Is the CCSD density matrix that of any state? Formaldoxime (H₂CNOH) with C–N at 1.8 Å, (10e, 9o)

The model geometry is planar Cs, with these bond lengths in Å: C–N 1.26; N–O 1.39; C–H1 1.09; C–H2 1.08; O–H3 0.97. Angles: O–N–C 116°, H1–C–N 124°, H2–C–N 116°, H3–O–N 105°. Dihedrals: O–N–C–H1 0°, H3–O–N–C 180°. From there C–N is set to 1.8 Å, the pieces moving rigidly. H is the Coulomb Hamiltonian of 10 electrons in the 9 natural orbitals of a ¹A′ CASSCF/cc-pVDZ solution, with 7 inner orbitals (7 a′) kept full. This finite model is defined by its integrals in double precision, and its lower bounds say nothing about the continuum.

Orbitals (Cs labels; main atomic weights):
1 (a″): O 2pπ
2 (a′): σ(C–H2); H2 1s 43%, C 2p 36%
3 (a′): σ(O–H3); O 2p 63%, H3 1s 28%
4 (a′): σ(C–N); N 2p 54%, C 2p 33%
5 (a″): π(C–N); C 2p 48%, N 2p 48%
6 (a″): π*(C–N); C 2p 51%, N 2p 44%
7 (a′): σ*(C–N); N 2p 37%, C 2p 36%
8 (a′): σ*(O–H3); H3 1s 60%, O 2p 22%
9 (a′): σ*(C–H2); H2 1s 54%, C 2p 28%

The determinant Φ with occupations |222220000⟩ lies at −168.6592 hartree. E is H's lowest singlet eigenvalue, in millihartree (mEh) from there, and −E will be called the correlation energy. Which positivity conditions do the CCSD moments break, and does that take the CCSD energy below E?

Energy bounds are rounded outwards (lower ones down, upper ones up), and the Hartree–Fock, MP2, CCSD and CCSD(T) energies towards E. The bounds' gaps, and the percentages that follow, come from the printed numbers.

⟨H⟩ is linear in the one- and two-electron density matrices (the moments), so its minimum under conditions that every state obeys is a lower bound, here certified in interval arithmetic. The minimizing moments are called the optimum. With annihilators a, occupations n = a†a and their total N, ⟨B†B⟩ ≥ 0 for any linear combination B of monomials aa (D), a†a† (Q) or a†a (G). For aaa (T1) or a†aa (T2), the three-electron terms cancel in ⟨B†B + BB†⟩ ≥ 0. The moments are spin-invariant, and obey the sum rules ⟨X(N − 10)⟩ = ⟨XS_z⟩ = 0 for X = 1 or a†a.

Full CI (2,688 ¹A′ functions) gives a state Ψ with the leading weights |222220000⟩ 0.788, |222202000⟩ 0.126, |222111100⟩ 0.031, |222020200⟩ 0.021, |222002200⟩ 0.0092, |220220020⟩ 0.0074. Ψ proves E ≤ −191.744 and is numerically exact, so a lower bound's gap to that is its own slack. MP2, CCSD (iterated from the CISD amplitudes) and CCSD(T) are floating-point values for the same H, on the restricted Hartree–Fock solution that Φ relaxes to. Its HOMO–LUMO gap is 0.38 hartree. In mEh from Φ, it lies at −0.273, MP2 at −159.443, CCSD at −187.523 and CCSD(T) at −188.523.

The CCSD moments are symmetrized matrix elements between its left (Λ) and right states. They obey the sum rules and give its energy, but since the two states differ, squares need not be positive. Like the optima, they are uncertified. In this selection, n with no arrow counts both spins, and S is an orbital's spin.
rounded mean of | Ψ | CCSD | DQG+T1+T2 | DQG
n₁ | 1.997 | 1.998 | 1.997 | 1.993
n₂ | 1.980 | 1.980 | 1.980 | 1.976
n₃ | 1.979 | 1.979 | 1.979 | 1.977
n₄ | 1.904 | 1.912 | 1.900 | 1.896
n₅ | 1.688 | 1.691 | 1.693 | 1.683
n₆ | 0.313 | 0.309 | 0.308 | 0.320
n₇ | 0.098 | 0.090 | 0.102 | 0.109
n₈ | 0.022 | 0.021 | 0.022 | 0.024
n₉ | 0.019 | 0.019 | 0.019 | 0.023
a†₆↑a†₆↓a₅↓a₅↑ | −0.335 | −0.337 | −0.332 | −0.340
a†₇↑a†₇↓a₄↓a₄↑ | −0.165 | −0.162 | −0.168 | −0.180
a†₈↑a†₈↓a₃↓a₃↑ | −0.096 | −0.096 | −0.096 | −0.098
S₆·S₇ | −0.021 | −0.024 | −0.022 | −0.022
S₄·S₅ | −0.021 | −0.024 | −0.022 | −0.022

An eigenvalue is the least value of a condition's mean square over B with coefficients of norm 1. For the CCSD moments:
condition | eigenvalue | its operator B
D | −0.0017 | 0.72 a₇↓a₇↑ − 0.63 a₆↓a₆↑ − 0.24 a₅↓a₅↑ + 0.12 a₄↓a₄↑ + …
Q | −0.0019 | 0.72 a†₄↑a†₄↓ − 0.63 a†₅↑a†₅↓ − 0.25 a†₆↑a†₆↓ + 0.11 a†₇↑a†₇↓ + …
G | −0.0026 | 0.58 a†₄↑a₇↑ + 0.58 a†₄↓a₇↓ + 0.38 a†₅↑a₆↑ + 0.38 a†₅↓a₆↓ + …
T1 | −0.0015 | 0.79 a₆↓a₆↑a₁↑ − 0.50 a₇↓a₇↑a₁↑ + 0.31 a₅↓a₅↑a₁↑ + …
T2 | −0.0049 | 0.47 a†₅↓a₆↓a₆↑ − 0.45 n₆↓a₅↑ − 0.42 n₆↑a₅↑ + 0.38 n₅↓a₅↑ + 0.24 a†₇↑a₆↑a₄↑ + …

CCSD violates D, for example on orbitals 5 [π(C–N)] and 6 [π*(C–N)]. Take B₁ = a₅↓a₅↑ and B₂ = a₆↓a₆↑.
rounded mean of | Ψ | CCSD
B₁†B₁ = n₅↑n₅↓ | 0.8268 | 0.8282
B₂†B₂ = n₆↑n₆↓ | 0.1390 | 0.1366
B₁†B₂ = a†₅↑a†₅↓a₆↓a₆↑ | −0.3354 | −0.3375
In the last column the cross term's size exceeds the Cauchy–Schwarz limit √(0.8282×0.1366) = 0.3364. For B = 2B₁ + 5B₂, ⟨B†B⟩ = 4×0.8282 + 25×0.1366 − 20×0.3375 = −0.0222, against 0.0742 in Ψ.

CCSD violates Q, for example on orbitals 4 [σ(C–N)] and 7 [σ*(C–N)]. Take B₁ = a†₇↑a†₇↓ and B₂ = a†₄↑a†₄↓.
rounded mean of | Ψ | CCSD
B₁†B₁ = (1−n₇↑)(1−n₇↓) = 1 − n₇↑ − n₇↓ + n₇↑n₇↓ | 0.9341 | 0.9377
B₂†B₂ = (1−n₄↑)(1−n₄↓) = 1 − n₄↑ − n₄↓ + n₄↑n₄↓ | 0.0310 | 0.0270
B₁†B₂ = a₇↓a₇↑a†₄↑a†₄↓ = a†₄↑a†₄↓a₇↓a₇↑ | −0.1651 | −0.1616
In the last column the cross term's size exceeds the Cauchy–Schwarz limit √(0.9377×0.0270) = 0.1591. For B = B₁ + 6B₂, ⟨B†B⟩ = 0.9377 + 36×0.0270 − 12×0.1616 = −0.0295, against 0.0689 in Ψ.

CCSD violates G, for example on orbitals 4 [σ(C–N)], 5 [π(C–N)], 6 [π*(C–N)] and 7 [σ*(C–N)]. Take B₁ = a†₇↑a₄↓, B₂ = a†₅↑a₆↓ and B₃ = a†₄↑a₇↓.
rounded mean of | Ψ | CCSD
B₁†B₁ = n₄↓(1−n₇↑) = n₄↓ − n₄↓n₇↑ | 0.9393 | 0.9445
B₂†B₂ = (1−n₅↑)n₆↓ = n₆↓ − n₅↑n₆↓ | 0.1441 | 0.1437
B₃†B₃ = (1−n₄↑)n₇↓ = n₇↓ − n₄↑n₇↓ | 0.0360 | 0.0336
B₁†B₂ = a†₄↓a₇↑a†₅↑a₆↓ = −a†₄↓a†₅↑a₇↑a₆↓ | −0.0715 | −0.0784
B₁†B₃ = a†₄↓a₇↑a†₄↑a₇↓ = −a†₄↑a†₄↓a₇↓a₇↑ | 0.1651 | 0.1616
B₂†B₃ = a†₆↓a₅↑a†₄↑a₇↓ = −a†₄↑a†₆↓a₇↓a₅↑ | −0.0364 | −0.0443
For B = 2B₁ − 3B₂ − 12B₃, the last column gives ⟨B†B⟩ = 4×0.9445 + 9×0.1437 + 144×0.0336 + 12×0.0784 − 48×0.1616 − 72×0.0443 = −0.0959, against 0.5505 in Ψ.

CCSD violates T1, for example on orbitals 1 [O 2pπ], 5 [π(C–N)] and 6 [π*(C–N)]. Take B₁ = a₅↓a₅↑a₁↑ and B₂ = a₆↓a₆↑a₁↑ (braces are anticommutators).
rounded mean of | Ψ | CCSD
{B₁†, B₁} = n₁↑n₅↑n₅↓ + (1−n₁↑)(1−n₅↑)(1−n₅↓) = 1 − n₁↑ − n₅↑ − n₅↓ + n₁↑n₅↑ + n₁↑n₅↓ + n₅↑n₅↓ | 0.8258 | 0.8273
{B₂†, B₂} = n₁↑n₆↑n₆↓ + (1−n₁↑)(1−n₆↑)(1−n₆↓) | 0.1387 | 0.1366
{B₁†, B₂} = [n₁↑ + (1−n₁↑)]a†₅↑a†₅↓a₆↓a₆↑ = a†₅↑a†₅↓a₆↓a₆↑ | −0.3354 | −0.3375
In the last column the cross term's size exceeds the Cauchy–Schwarz limit √(0.8273×0.1366) = 0.3362. For B = 2B₁ + 5B₂, ⟨B†B + BB†⟩ = 4×0.8273 + 25×0.1366 − 20×0.3375 = −0.0258, against 0.0627 in Ψ.

CCSD violates T2, for example on orbitals 1 [O 2pπ], 4 [σ(C–N)], 5 [π(C–N)], 6 [π*(C–N)] and 7 [σ*(C–N)]. Take B₁ = a†₇↓a₅↓a₁↑ and B₂ = a†₄↑a₆↑a₁↑.
rounded mean of | Ψ | CCSD
{B₁†, B₁} = n₁↑n₅↓(1−n₇↓) + (1−n₁↑)(1−n₅↓)n₇↓ = n₇↓ + n₁↑n₅↓ − n₁↑n₇↓ − n₅↓n₇↓ | 0.8112 | 0.8077
{B₂†, B₂} = n₁↑(1−n₄↑)n₆↑ + (1−n₁↑)n₄↑(1−n₆↑) | 0.0161 | 0.0072
{B₁†, B₂} = [n₁↑ + (1−n₁↑)]a†₄↑a†₅↓a₇↓a₆↑ = a†₄↑a†₅↓a₇↓a₆↑ | 0.0715 | 0.0784
In the last column the cross term's size exceeds the Cauchy–Schwarz limit √(0.8077×0.0072) = 0.0763. For B = B₁ − 10B₂, ⟨B†B + BB†⟩ = 0.8077 + 100×0.0072 − 20×0.0784 = −0.0403, against 0.9912 in Ψ.

The lower bounds L are:
conditions | L | gap over −E | seconds
DQ | −1660.059 | 766% | 0.8
DQG | −206.555 | 7.7% | 1.0
DQG+T1 | −196.676 | 2.6% | 2.8
DQG+T1+T2 | −192.968 | 0.64% | 29
Each comes with an identity ⟨H⟩ − L = a sum of squares, which holds for any moments that obey the sum rules. Split by condition, the certificates found give, in mEh:
certificate | moments | D | Q | G | T1 | T2 | rounding | ⟨H⟩ − L
DQ | Ψ | 149.026 | 1319.288 | – | – | – | 0.001 | 1468.315
DQ | CCSD | 149.515 | 1323.021 | – | – | – | 0.000 | 1472.536
DQG | Ψ | 0.948 | 2.522 | 11.340 | – | – | 0.001 | 14.811
DQG | CCSD | 0.766 | 2.335 | 15.931 | – | – | 0.000 | 19.032
DQG+T1 | Ψ | 0.138 | 0.987 | 1.903 | 1.904 | – | 0.000 | 4.932
DQG+T1 | CCSD | −0.042 | 0.000 | 7.580 | 1.615 | – | 0.000 | 9.153
DQG+T1+T2 | Ψ | 0.002 | 0.009 | 0.543 | 0.017 | 0.652 | 0.001 | 1.224
DQG+T1+T2 | CCSD | 0.000 | 0.030 | 3.115 | 0.023 | 2.277 | 0.000 | 5.445

CCSD is at least 4.221 mEh above E (about 2.2% of −E), although no state has its moments. CCSD(T) is at least 3.221 mEh above E (about 1.7% of −E). MP2 is at least 32.301 mEh above E (about 17% of −E).